# Second-order perturbation theory made rigorous with dressed annihilators: one N–S σ bond and two lone pairs of thionitrous acid with its H–S–N–O dihedral at 150°

Thionitrous acid (HNOS, SMILES SN=O), turned about its S–N bond so that the dihedral H–S–N–O is 150° (from 180°). Bond lengths in Å: S–N 1.68. We keep 6 electrons in 4 localized RHF/6-31G* orbitals, and freeze the other 26. Filled in the mean field: 1 = σ(S–N), 2 = sp(S), 3 = p(S). Empty: 4 = σ*(S–N).

H = Σ h_pq E_pq + ½ Σ (pq|rs) (E_pq E_rs − δ_qr E_ps), where E_pq = a†_p↑ a_q↑ + a†_p↓ a_q↓. It is defined by these rounded integrals, in millihartree, with h_pq = h_qp and (pq|rs) = (qp|rs) = (rs|pq). Any others are zero.
h11 = −3104, h22 = −2838, h33 = −2478, h44 = −2186, h12 = −199, h13 = −3, h14 = −129, h23 = −3, h24 = −125, h34 = −1
(11|11) = 715, (11|22) = 367, (11|33) = 399, (11|44) = 566, (22|22) = 579, (22|33) = 447, (22|44) = 392, (33|33) = 455, (33|44) = 386, (44|44) = 509
(12|12) = 19, (13|13) = 23, (14|14) = 143, (23|23) = 79, (24|24) = 49, (34|34) = 21
(11|12) = 34, (11|13) = 3, (11|14) = −96, (11|23) = −2, (11|24) = 70, (11|34) = 2, (22|13) = −2, (22|14) = 80, (22|23) = 3, (22|24) = −17, (22|34) = −2, (33|12) = 15, (33|13) = 1, (33|14) = 54, (33|23) = 3, (33|24) = 16, (44|12) = 15, (44|13) = 1, (44|14) = −63, (44|23) = −1, (44|24) = 37, (44|34) = 1
(12|13) = −1, (12|14) = 13, (12|23) = −2, (12|24) = 27, (13|23) = 17, (13|34) = 17, (14|23) = 3, (14|24) = −12, (14|34) = −1, (23|24) = −2, (23|34) = 17, (24|34) = 1

Proved bounds are rounded outwards, and the gaps between them come from the printed numbers. Means, estimates and other approximate numbers below are rounded one at a time, so a list of them can miss its exact total in the last digit, and one that shows as zero may just be small.

The aim is to bound the lowest energy E of 6 electrons from below. The plan, which follows Hastings, is to square operators that annihilate the ground state to first order in the repulsion. Write E12 for E_pq with p = 1 and q = 2, n1 = E11, T12 = E12 + E21, a1 = a_1↑ and |A|² = A†A.

## Normal order about the mean field

The mean-field determinant Φ = |2220⟩ has the energy −10481, which is worked out below. Let i and j run over its filled orbitals and a and b over its empty ones, and count holes and excited electrons by x1 = 2 − n1, x2 = 2 − n2, x3 = 2 − n3 and x4 = n4. Then
H = −10481 + F + V + V† + W,
where V = ½ Σ (ia|jb) E_ai E_bj excites two electrons:
V = 71.5 E41² − 12 E41E42 − E41E43 + 24.5 E42² + E42E43 + 10.5 E43²
W is the rest of the repulsion, written with operators X_pq (p ≤ q) that give zero on Φ: the de-excitations E_ia, the T_ij and T_ab, and δn_p, which is n_p less its value in Φ. It is Σ (pq|rs) X_pq† X_rs, with a factor ½ on each term in which neither X is a de-excitation. That leaves a one-electron operator F. It is the Fock operator, measured from Φ,
899 x1 + 729 x2 + 433 x3 + 289 x4 − 152 T12 − T13 − T14 + T34
less the self-repulsion that W gives to a single hole or excited electron, which is ½ Σ_k (ik|kj) or ½ Σ_c (ac|cb), summed over the orbitals on its own side:
F = 520.5 x1 + 390.5 x2 + 154.5 x3 + 34.5 x4 − 126.5 T12 − T14 + 2.5 T23 + T34

## A trial state

H is small enough to diagonalize numerically, so we use the ground state and its energy to choose a short trial state, allowing up to seven configurations and 26 determinants in all. For an upper bound, mix these configurations, where |↑↓22⟩ means a†_1↑ a†_2↓ a†_3↑ a†_3↓ a†_4↑ a†_4↓ acting on the vacuum, and so on:
φ1 = |2220⟩
φ2 = |0222⟩
φ3 = |2022⟩
φ4 = |↑↓22⟩ − |↓↑22⟩
The determinant |2220⟩ has the energy −2·3104 − 2·2838 − 2·2478 + 715 + 579 + 455 + 4·367 + 4·399 + 4·447 − 2·19 − 2·23 − 2·79 = −10481. By the Slater–Condon rules, the lower triangle of ⟨φi|H + 10481|φj⟩ is
φ1: 0
φ2: 143, 1622
φ3: 49, 19, 1654
φ4: 24, −288, −220, 2754
Take ψ = 100 φ1 − 9 φ2 − 3 φ3 − 2 φ4. Then ⟨ψ|H + 10481|ψ⟩ = −151098 and ⟨ψ|ψ⟩ = 10098, so E ≤ −10481 − 151098/10098 ≤ −10495.9.

For comparison, second-order perturbation theory lowers the energy by Σ (ia|jb)(2 (ia|jb) − (ib|ja))/(ε_a + ε_b − ε_i − ε_j). With the diagonal of the Fock matrix as ε, and one term for each set of orbitals, that is 20449/2376 + 288/2206 + 2/1910 + 2401/2036 + 2/1740 + 441/1444 ≈ 10.2. It is an estimate, and not a bound in either direction.

## Dropping the rest of the repulsion

W gives zero on Φ, so dropping it costs nothing at first order. But it has to be nonnegative, and the factor ½, or the rounding of the integrals, can spoil that. Here T12² has the coefficient 9.5, |E24|² has 49 and each of their cross terms 27, whose square is more than the product. Add a little of some |X|², and pay for that out of F, using |E_ia|² ≤ x_i + x_a, δn_p² ≤ 2 x_p, and T_pq² ≤ 2 x_p + 2 x_q for two filled or two empty orbitals. Where W has some to spare, it can give to F instead, because an integer q has q² ≥ ±q. We tune these amounts numerically for the best bound, together with the weights of the squares in the next section.

Since the δn add up to zero, δn4 can be eliminated, and an exact Cholesky factorization of the coefficients then shows that
W + 27 δn2² + 25 δn3² + 5 T12² + 5 T13² + 28|E14|² + 14|E24|² − 12 δn1² − 5 δn4² ≥ 0.
The terms after W are at most 36 x1 + 78 x2 + 60 x3 + 37 x4, which comes out of F.

## Dressing the annihilators

To first order the ground state is (1 − ½ Σ t_iajb E_ai E_bj) Φ, for some amplitudes t. To that order it is annihilated by a_a + θ_a and by a_i† + θ_i, where
θ_a = Σ t_iajb a_i E_bj (summed over i, j, b) and θ_i = −Σ t_iajb a_a† E_bj (summed over a, j, b).
Square each of these with a weight w_p, and add its partner w_p |θ_p†|², and the same for spin down. The squares contain w_p x_p, which comes out of F. Their cross terms add up to exactly V + V† if
t_iajb = (ia|jb)/(w_i + w_a + w_j + w_b).
What remains is the anticommutator w_p (θ†θ + θθ†), in which the partner has cancelled the terms with six fermion operators. To bound it, expand θ = Σ c_m m, where each m is a different product of three operators that create holes or excited electrons. Each m†m + mm† is at most 1. If m and m′ have no factor in common, m† anticommutes with m′. If they share one or two factors, their cross terms are at most ½ |c c′| or |c c′| times the number of holes and excited electrons in the spin orbitals that they don't share.

The constants add up to the second-order formula with w_a in place of ε_a and −w_i in place of ε_i, so the weights should be as large as F allows. Its coefficients of x, after paying for W, are (484.5, 312.5, 94.5, −2.5). There are as many holes as excited electrons, so a chemical potential can move any amount from one side to the other. Only the sums w_i + w_a matter, and the tightest limit is about w3 + w4 ≤ 92. It can be worth exceeding a limit, but then the leftover one-electron operator goes negative, and that is paid for below. To avoid that, some must also be kept back for the cross terms, and a term b T_pq between two filled or two empty orbitals needs the amounts kept back from them to have a product of about b² or more. We alternate between tuning and adjusting what is kept back for the cross terms, and stop after three adjustments. Tuning the weights numerically, together with the changes to W, gives
w1 = 326, w2 = 111, w3 = 39, w4 = 39
The second-order formula then gives 20449/730 + 288/515 + 2/443 + 2401/300 + 2/228 + 441/156 ≈ 39.4.
With Σ for the sum over the two spins, and rounding up,
θ1 = −(143/730) a4†E41 + (12/515) a4†E42 + (1/443) a4†E43
326 Σ (θ1†θ1 + θ1θ1†) ≤ 25.4 + 1.7 x1 + 1.6 x2 + 0.2 x3
θ2 = (12/515) a4†E41 − (49/300) a4†E42 − (1/228) a4†E43
111 Σ (θ2†θ2 + θ2θ2†) ≤ 6.1 + 0.5 x1 + 0.6 x2 + 0.1 x3
θ3 = (1/443) a4†E41 − (1/228) a4†E42 − (21/156) a4†E43
39 Σ (θ3†θ3 + θ3θ3†) ≤ 1.5 + 0.1 x1 + 0.1 x2 + 0.1 x3
θ4 = (143/730) a1E41 − (12/515) a1E42 − (1/443) a1E43 − (12/515) a2E41 + (49/300) a2E42 + (1/228) a2E43 − (1/443) a3E41 + (1/228) a3E42 + (21/156) a3E43
39 Σ (θ4†θ4 + θ4θ4†) ≤ 6.6 + 3.3 x1 + 3.1 x2 + 2.4 x3

Subtracting all this leaves the one-electron operator
152.9 x1 + 196.1 x2 + 52.7 x3 − 41.5 x4 − 126.5 T12 − T14 + 2.5 T23 + T34
It is zero in Φ. Filling the lowest eigenvectors of its matrix, with their eigenvalues bounded in exact arithmetic, shows that it is never below −0.6. Hence
E ≥ −10481 − 25.4 − 6.1 − 1.5 − 6.6 − 0.6 = −10521.2

The lower bound is at most 25.3 below the upper bound. Evaluating each nonnegative part in ψ shows where that slack lies.

| part | slack |
| --- | --- |
| the squares of the dressed operators | 16.2 |
| their partners | 0.3 |
| the bounds on the anticommutators | 0.4 |
| the dropped W, and the bounds on the terms added to it | 6.7 |
| the leftover one-electron operator | 1.7 |

We also tried keeping parts of |E14|² and |E24|² back from W and dressing them too, but tuning showed that little or nothing is worth keeping, so we stay with the simpler proof. For such a try we roughly estimate each de-excitation's gain, and take up to four, in the order of their orbitals, from those whose estimates are over 8% of the largest.

## Result

So −10521.2 ≤ E ≤ −10495.9 is proved for this Hamiltonian. The window is 25.3 millihartree wide, against the 14.9 by which the upper bound lies below the mean-field determinant. Diagonalizing in floating point gives E ≈ −10496.3, which isn't part of the proof.

# The same method for two empty orbitals and two lone pairs of MgF⁻ at 2.55 Å

MgF⁻, with its nuclei 2.55 Å apart along z. We keep 4 electrons in 4 localized RHF/cc-pVDZ orbitals, and freeze the other 18. Filled in the mean field: 1 = px(F), 2 = s(Mg). Empty: 3 = px(Mg), 4 = py(Mg).

H = Σ h_pq E_pq + ½ Σ (pq|rs) (E_pq E_rs − δ_qr E_ps), where E_pq = a†_p↑ a_q↑ + a†_p↓ a_q↓. It is defined by these rounded integrals, in units of 10 millihartree, with h_pq = h_qp and (pq|rs) = (qp|rs) = (rs|pq). Any others are zero.
h11 = −140, h22 = −65, h33 = −55, h44 = −56, h13 = 7
(11|11) = 85, (11|22) = 16, (11|33) = 19, (11|44) = 18, (22|22) = 27, (22|33) = 24, (22|44) = 24, (33|33) = 25, (33|44) = 23, (44|44) = 25
(13|13) = 1, (23|23) = 5, (24|24) = 5, (34|34) = 1
(11|13) = −8, (22|13) = 1

The aim is to bound the lowest energy E of 4 electrons from below.

## Normal order about the mean field

The mean-field determinant Φ = |2200⟩ has the energy −234, which is worked out below. Let i and j run over its filled orbitals and a and b over its empty ones, and count holes and excited electrons by x1 = 2 − n1, x2 = 2 − n2, x3 = n3 and x4 = n4. Then
H = −234 + F + V + V† + W,
where V = ½ Σ (ia|jb) E_ai E_bj excites two electrons:
V = 0.5 E31² + 2.5 E32² + 2.5 E42²
W is the rest of the repulsion, written with operators X_pq (p ≤ q) that give zero on Φ: the de-excitations E_ia, the T_ij and T_ab, and δn_p, which is n_p less its value in Φ. That leaves a one-electron operator F. It is the Fock operator, measured from Φ,
23 x1 + 6 x2 + 25 x3 + 23 x4 + T13
less the self-repulsion that W gives to a single hole or excited electron, which is ½ Σ_k (ik|kj) or ½ Σ_c (ac|cb), summed over the orbitals on its own side:
F = −19.5 x1 − 7.5 x2 + 12 x3 + 10 x4 + T13

## A trial state

H is small enough to diagonalize numerically, so we use the ground state and its energy to choose a short trial state, allowing up to seven configurations and 26 determinants in all. For an upper bound, mix these configurations, where |↑2↓0⟩ means a†_1↑ a†_2↑ a†_2↓ a†_3↓ acting on the vacuum, and so on:
φ1 = |2200⟩
φ2 = |2002⟩
φ3 = |2020⟩
φ4 = |↑2↓0⟩ − |↓2↑0⟩
The determinant |2200⟩ has the energy −2·140 − 2·65 + 85 + 27 + 4·16 = −234. By the Slater–Condon rules, the lower triangle of ⟨φi|H + 234|φj⟩ is
φ1: 0
φ2: 5, 24
φ3: 5, 1, 28
φ4: 2, 0, 0, 62
Take ψ = 50 φ1 − 9 φ2 − 8 φ3 − 2 φ4. Then ⟨ψ|H + 234|ψ⟩ = −4772 and ⟨ψ|ψ⟩ = 2653, so E ≤ −234 − 4772/2653 ≤ −235.79.

For comparison, second-order perturbation theory lowers the energy by Σ (ia|jb)(2 (ia|jb) − (ib|ja))/(ε_a + ε_b − ε_i − ε_j). With the diagonal of the Fock matrix as ε, and one term for each set of orbitals, that is 1/96 + 25/62 + 25/58 ≈ 0.84.

## Dropping the rest of the repulsion

W gives zero on Φ, so dropping it costs nothing at first order. But it has to be nonnegative, and the factor ½, or the rounding of the integrals, can spoil that. Here δn1² has the coefficient 42.5, |E13|² has 1 and each of their cross terms −8, whose square is more than the product. Add a little of some |X|², and pay for that out of F, using |E_ia|² ≤ x_i + x_a, δn_p² ≤ 2 x_p, and T_pq² ≤ 2 x_p + 2 x_q for two filled or two empty orbitals. Where W has some to spare, it can give to F instead, because an integer q has q² ≥ ±q.

Since the δn add up to zero, δn4 can be eliminated, and an exact Cholesky factorization of the coefficients then shows that
W + 2.9|E13|² − 17 δn1² − 0.7 δn2² − δn3² − 0.7 δn4² ≥ 0.
The terms after W are at most −14.1 x1 − 0.7 x2 + 1.9 x3 − 0.7 x4, which comes out of F.

## Dressing the annihilators

The constants add up to the second-order formula with w_a in place of ε_a and −w_i in place of ε_i, so the weights should be as large as F allows. Its coefficients of x, after paying for W, are (−5.4, −6.8, 10.1, 10.7). Only the sums w_i + w_a matter, and the tightest limit is about w2 + w3 ≤ 3.3. It can be worth exceeding a limit, but then the leftover one-electron operator goes negative, and that is paid for below. Tuning the weights numerically, together with the changes to W, gives
w1 = 0.8, w2 = 2.6, w3 = 0.8, w4 = 0.9
The second-order formula then gives 1/3.2 + 25/6.8 + 25/7 ≈ 7.56.
That is about 4.2 times what the trial state gains, and the largest amplitude is about 0.74. These weights are too small for this construction to do well alone.

## Dressing the de-excitations too

The squares would vanish on the ground state, to first order, if their amplitudes were right. But moving the pair from 2 to 3 has t ≈ 0.74, against 0.16 in ψ, because its denominator is too small. The dropped W contains (ia|ia) |E_ia|², which repels the state in which both electrons have moved from i to a. So keep a part k |E_ia|² back from W, and dress it as well. Between the occupations (2, 0) and (0, 2) of i and a, |E_ia|² + t (E_ai² + E_ia²) + 2t² is at least the square 2 (t, 1)ᵀ(t, 1), and elsewhere it is nonnegative. That adds 2k to the denominator D = 2 w_i + 2 w_a of this one amplitude. If all of K = (ia|ia) could be kept, the gain would be K²/D − K²/(D + 2K).

| i → a | K | D | estimated gain |
| --- | --- | --- | --- |
| 1 → 3 | 1 | 3.2 | 0.12 |
| 2 → 3 | 5 | 6.8 | 2.19 |
| 2 → 4 | 5 | 7 | 2.10 |

But the more is kept, the more it costs to keep the rest of W nonnegative. In this step we consider only the de-excitations whose estimated gains are over 8% of the largest, and at most the first four of those. Try it for 2 → 3 and 2 → 4. Tuning everything again gives k = 4.9 for 2 → 3 and k = 4.9 for 2 → 4.

Since the δn add up to zero, δn4 can be eliminated, and an exact Cholesky factorization of the coefficients then shows that
W − 4.9|E23|² − 4.9|E24|² + 3.5|E13|² − 20 δn1² − 0.8 δn2² − 0.9 δn3² − 0.6 δn4² ≥ 0.
Apart from those kept back, the terms after W are at most −16.5 x1 − 0.8 x2 + 2.6 x3 − 0.6 x4, which comes out of F.

The weights from the same tuning are
w1 = 1.1, w2 = 1.5, w3 = 1.1, w4 = 2.1
for which the second-order formula gives 1/4.4 + 25/15 + 25/17 ≈ 3.36.
With Σ for the sum over the two spins, and rounding up,
θ1 = −(1/4.4) a3†E31
1.1 Σ (θ1†θ1 + θ1θ1†) ≤ 0.12
θ2 = −(5/15) a3†E32 − (5/17) a4†E42
1.5 Σ (θ2†θ2 + θ2θ2†) ≤ 0.6 + 0.15 x3 + 0.15 x4
θ3 = (1/4.4) a1E31 + (5/15) a2E32
1.1 Σ (θ3†θ3 + θ3θ3†) ≤ 0.36 + 0.09 x1 + 0.09 x2
θ4 = (5/17) a2E42
2.1 Σ (θ4†θ4 + θ4θ4†) ≤ 0.37
4.9 (|E23|² + (5/15)(E32² + E23²)) ≥ −1.09
4.9 (|E24|² + (5/17)(E42² + E24²)) ≥ −0.85

Subtracting all this leaves the one-electron operator
−4.19 x1 − 8.29 x2 + 8.15 x3 + 8.35 x4 + T13
It is zero in Φ. Filling the lowest eigenvectors of its matrix, with their eigenvalues bounded in exact arithmetic, shows that it is never below −0.48. Hence
E ≥ −234 − 0.12 − 0.6 − 0.36 − 0.37 − 1.09 − 0.85 − 0.48 = −237.87

The lower bound is at most 2.08 below the upper bound.

| part | slack |
| --- | --- |
| the squares of the dressed operators | 0.47 |
| their partners | 0.05 |
| the bounds on the anticommutators | 0.07 |
| the dressed E23 | 0.34 |
| the dressed E24 | 0.17 |
| the dropped W, and the bounds on the terms added to it | 0.63 |
| the leftover one-electron operator | 0.34 |
| rounding of the total and of the rows above | 0.01 |

## Result

So −237.87 ≤ E ≤ −235.79 is proved for this Hamiltonian. The window is 2.08 wide (about 21 millihartree), against the 1.79 by which the upper bound lies below the mean-field determinant. Diagonalizing in floating point gives E ≈ −235.81, which isn't part of the proof.

# The same method for one C–C σ bond and one C–H σ bond of the cation [CH+]1CCN1

The cation C₃H₆N⁺ (SMILES [CH+]1CCN1, with its heavy atoms numbered from the left). Bond lengths in Å: C1–C2 1.48; C2–H7 1.09. We keep 4 electrons in 4 delocalized RHF/6-31G orbitals, named by their main parts, and freeze the other 26. Filled in the mean field: 1 = σ(C1–C2) + σ(C2–H7), 2 = σ(C1–C2) − σ(C2–H7). Empty: 3 = σ*(C1–C2) − σ*(C2–H7), 4 = σ*(C1–C2) + σ*(C2–H7).

H = Σ h_pq E_pq + ½ Σ (pq|rs) (E_pq E_rs − δ_qr E_ps), where E_pq = a†_p↑ a_q↑ + a†_p↓ a_q↓. It is defined by these rounded integrals, in millihartree, with h_pq = h_qp and (pq|rs) = (qp|rs) = (rs|pq). Any others are zero.
h11 = −2596, h22 = −2292, h33 = −1586, h44 = −1453, h12 = 7, h13 = 195, h14 = −59, h23 = −31, h24 = 130, h34 = −4
(11|11) = 639, (11|22) = 499, (11|33) = 596, (11|44) = 465, (22|22) = 566, (22|33) = 482, (22|44) = 561, (33|33) = 596, (33|44) = 462, (44|44) = 605
(12|12) = 109, (13|13) = 129, (14|14) = 36, (23|23) = 54, (24|24) = 131, (34|34) = 56
(11|12) = 52, (11|13) = −48, (11|14) = 41, (11|23) = 48, (11|24) = −44, (11|34) = 26, (22|12) = −58, (22|13) = −54, (22|14) = −4, (22|23) = −23, (22|24) = −24, (22|34) = −27, (33|12) = 52, (33|13) = −47, (33|14) = 40, (33|23) = 43, (33|24) = −58, (33|34) = 36, (44|12) = −79, (44|13) = −72, (44|14) = −23, (44|23) = −49, (44|24) = −13, (44|34) = −45
(12|13) = 43, (12|14) = 18, (12|23) = 39, (12|24) = −26, (12|34) = 65, (13|14) = 3, (13|23) = 34, (13|24) = 60, (13|34) = 23, (14|23) = 35, (14|24) = −34, (14|34) = 15, (23|24) = −8, (23|34) = 21, (24|34) = −44

The aim is to bound the lowest energy E of 4 electrons from below.

## Normal order about the mean field

The mean-field determinant Φ = |2200⟩ has the energy −6793, which is worked out below. Let i and j run over its filled orbitals and a and b over its empty ones, and count holes and excited electrons by x1 = 2 − n1, x2 = 2 − n2, x3 = n3 and x4 = n4. Then
H = −6793 + F + V + V† + W,
where V = ½ Σ (ia|jb) E_ai E_bj excites two electrons:
V = 64.5 E31² + 3 E31E41 + 34 E31E32 + 60 E31E42 + 18 E41² + 35 E41E32 − 34 E41E42 + 27 E32² − 8 E32E42 + 65.5 E42²
W is the rest of the repulsion, written with operators X_pq (p ≤ q) that give zero on Φ: the de-excitations E_ia, the T_ij and T_ab, and δn_p, which is n_p less its value in Φ. That leaves a one-electron operator F. It is the Fock operator, measured from Φ,
1068 x1 + 837 x2 + 387 x3 + 432 x4 + T12 − T23 − T34
less the self-repulsion that W gives to a single hole or excited electron, which is ½ Σ_k (ik|kj) or ½ Σ_c (ac|cb), summed over the orbitals on its own side:
F = 694 x1 + 499.5 x2 + 61 x3 + 101.5 x4 − 2 T12 − T23 + 3.5 T34

## A trial state

H is small enough to diagonalize numerically, so we use the ground state and its energy to choose a short trial state, allowing up to seven configurations and 26 determinants in all. For an upper bound, mix these configurations, where |↑↓20⟩ means a†_1↑ a†_2↓ a†_3↑ a†_3↓ acting on the vacuum, and so on:
φ1 = |2200⟩
φ2 = |2002⟩
φ3 = |0220⟩
φ4 = |↑↓↑↓⟩ − |↑↓↓↑⟩ − |↓↑↑↓⟩ + |↓↑↓↑⟩
φ5 = |2020⟩
φ6 = |↑↓20⟩ − |↓↑20⟩
φ7 = |↑↓02⟩ − |↓↑02⟩
The determinant |2200⟩ has the energy −2·2596 − 2·2292 + 639 + 566 + 4·499 − 2·109 = −6793. By the Slater–Condon rules, the lower triangle of ⟨φi|H + 6793|φj⟩ is
φ1: 0
φ2: 131, 1727
φ3: 129, 0, 2019
φ4: −190, 140, 140, 7684
φ5: 54, 56, 109, 190, 1790
φ6: −68, 0, 38, 134, 258, 3820
φ7: 68, −130, 0, −190, 0, 112, 4194
Take ψ = 200 φ1 − 15 φ2 − 13 φ3 + 5 φ4 − 6 φ5 + 4 φ6 − 4 φ7. Then ⟨ψ|H + 6793|ψ⟩ = −1115526 and ⟨ψ|ψ⟩ = 40594, so E ≤ −6793 − 1115526/40594 ≤ −6820.4.

For comparison, second-order perturbation theory lowers the energy by Σ (ia|jb)(2 (ia|jb) − (ib|ja))/(ε_a + ε_b − ε_i − ε_j). With the diagonal of the Fock matrix as ε, and one term for each set of orbitals, that is 16641/2910 + 18/2955 + 2312/2679 + 10900/2724 + 1296/3000 + 2312/2769 + 2916/2448 + 128/2493 + 17161/2538 ≈ 19.9.

## Dropping the rest of the repulsion

W gives zero on Φ, so dropping it costs nothing at first order. But it has to be nonnegative, and the factor ½, or the rounding of the integrals, can spoil that. Add a little of some |X|², and pay for that out of F, using |E_ia|² ≤ x_i + x_a, δn_p² ≤ 2 x_p, and T_pq² ≤ 2 x_p + 2 x_q for two filled or two empty orbitals. Where W has some to spare, it can give to F instead, because an integer q has q² ≥ ±q.

Since the δn add up to zero, δn4 can be eliminated, and an exact Cholesky factorization of the coefficients then shows that
W + 6 δn1² + 2 δn3² + 3 T12² + 41|E13|² + 26|E14|² + 23|E23|² + |E24|² + 8 T34² ≥ 0.
The terms after W are at most 85 x1 + 30 x2 + 84 x3 + 43 x4, which comes out of F.

## Dressing the annihilators

The constants add up to the second-order formula with w_a in place of ε_a and −w_i in place of ε_i, so the weights should be as large as F allows. Its coefficients of x, after paying for W, are (609, 469.5, −23, 58.5). Only the sums w_i + w_a matter, and the tightest limit is about w2 + w3 ≤ 446.5. It can be worth exceeding a limit, but then the leftover one-electron operator goes negative, and that is paid for below. Tuning the weights numerically, together with the changes to W, gives
w1 = 332, w2 = 191, w3 = 191, w4 = 277
The second-order formula then gives 16641/1046 + 18/1132 + 2312/905 + 10900/991 + 1296/1218 + 2312/1077 + 2916/764 + 128/850 + 17161/936 ≈ 55.0.
With Σ for the sum over the two spins, and rounding up,
θ1 = −(129/1046) a3†E31 − (3/1132) a3†E41 − (34/905) a3†E32 − (60/991) a3†E42 − (3/1132) a4†E31 − (36/1218) a4†E41 − (35/991) a4†E32 + (34/1077) a4†E42
332 Σ (θ1†θ1 + θ1θ1†) ≤ 16 + 5.1 x1 + 6.5 x2 + 8.6 x3 + 8.8 x4
θ2 = −(34/905) a3†E31 − (35/991) a3†E41 − (54/764) a3†E32 + (8/850) a3†E42 − (60/991) a4†E31 + (34/1077) a4†E41 + (8/850) a4†E32 − (131/936) a4†E42
191 Σ (θ2†θ2 + θ2θ2†) ≤ 12.5 + 5 x1 + 4.2 x2 + 7.7 x3 + 7.6 x4
θ3 = (129/1046) a1E31 + (3/1132) a1E41 + (34/905) a1E32 + (60/991) a1E42 + (34/905) a2E31 + (35/991) a2E41 + (54/764) a2E32 − (8/850) a2E42
191 Σ (θ3†θ3 + θ3θ3†) ≤ 11 + 8.1 x1 + 8.2 x2 + 3.4 x3 + 4 x4
θ4 = (3/1132) a1E31 + (36/1218) a1E41 + (35/991) a1E32 − (34/1077) a1E42 + (60/991) a2E31 − (34/1077) a2E41 − (8/850) a2E32 + (131/936) a2E42
277 Σ (θ4†θ4 + θ4θ4†) ≤ 15.6 + 9 x1 + 8.8 x2 + 5.2 x3 + 4.4 x4

Subtracting all this leaves the one-electron operator
249.8 x1 + 250.8 x2 − 238.9 x3 − 243.3 x4 − 2 T12 − T23 + 3.5 T34
It is zero in Φ. Filling the lowest eigenvectors of its matrix, with their eigenvalues bounded in exact arithmetic, shows that it is never below −0.3. Hence
E ≥ −6793 − 16 − 12.5 − 11 − 15.6 − 0.3 = −6848.4

The lower bound is at most 28.0 below the upper bound.

| part | slack |
| --- | --- |
| the squares of the dressed operators | 15.0 |
| their partners | 0.4 |
| the bounds on the anticommutators | 1.7 |
| the dropped W, and the bounds on the terms added to it | 10.3 |
| the leftover one-electron operator | 0.6 |

We also tried keeping parts of |E13|², |E23|² and |E24|² back from W and dressing them too, but tuning showed that little or nothing is worth keeping, so we stay with the simpler proof.

## Result

So −6848.4 ≤ E ≤ −6820.4 is proved for this Hamiltonian. The window is 28.0 millihartree wide, against the 27.4 by which the upper bound lies below the mean-field determinant. Diagonalizing in floating point gives E ≈ −6821.7, which isn't part of the proof.